A Delsarte–Yudin test of the axes through an extended cyclic code of length 64 and dimension 10 over GF(2) as a ground state of 1/r⁴ on ℝP⁶³

N = 512 undirected axes in ℝ⁶⁴ act as classical particles. Two at an angle θ have the distance r = sin θ. The energy E sums 1/r⁴ over all 130816 pairs, and E₀ is its minimum. The candidate is the axes through the sequences of length 63 over GF(2) that obey the linear recurrence with characteristic polynomial z¹⁰ + z⁹ + z⁶ + z⁵ + z³ + 1, each followed by its sum, with each symbol replaced by ±1 and the whole vector normalized.

Bounds are rounded outwards (lower ones down, upper ones up). Unlike other decimals, differences from a bound (also as percentages) use its printed value.

Words that differ in w places have the inner product 1 − (1/32)w. The code is linear, and listing it gives each word's partners as 448 at w = 28, 126 at w = 32, 448 at w = 36, 1 at w = 64. Opposite points share an axis, so the counts at ± each inner product are added and halved.

With t = cos²θ, a pair has f(t) = 1/(1 − t)². The zonal polynomials of ℝP⁶³ are P₁ = (64t − 1)/63, P₂ = (1496t² − 132t + 1)/1365, P₃ = (22848t³ − 4760t² + 204t − 1)/18291, … Decimals are calculated from unrounded values, and then rounded.
t | partners n | f | P₁ | P₂ | P₃
0 | 63 | 1 | −1/63 | 1/1365 | −1/18291
1/64 | 448 | 4096/3969 | 0 | −17/33280 | 217/3567616
So E/N = ½ Σ n f = 297865/1134. The candidate's structure factors S_k = 1 + Σ n P_k are S₁ = 0, S₂ = 85/104, S₃ = 57071/55744, so it's a 1-design. Any configuration's S_k are sums of squares, and for h = Σ c_k P_k,
2E/N = 512c₀ − h(1) + Σ n (f − h) + Σ_(k≥1) c_k S_k.
A bound needs h ≤ f and c₁, c₂, … ≥ 0.

Interpolating f at its own 0, 1/64, 1/64 gives Newton coefficients 1, 8128/3969, 782336/250047, and h = 19337/18711 + (151106/67473) P₁ + 2.8547805 P₂. It proves E₀/N ≥ 261.500, and misses the candidate by (c₂S₂)/2 ≈ 1.17.

With S₁ = 0 the 511 partners have the mean t = 1/73, so Jensen's inequality suggests a tangent there. At t = 1/73, f = 5329/5184 and f′ = 389017/186624, so the tangent is h = 1.0319862 + 2.0519258 P₁. The slack f − h = (5329/186624)(t − 1/73)²(109 − 73t)/(1 − t)² is nonnegative on [0, 1). Hence E₀/N ≥ (512c₀ − h(1))/2 ≈ (512 × 1.0319862 − 5329/1728)/2, and
262.6465 ≤ E₀/N ≤ 262.6676.

These bounds differ by 0.0211, which is 1.5% of the 1.42 saved over random positions. Of the slack, 87.4% comes from t = 0 and 12.6% from t = 1/64.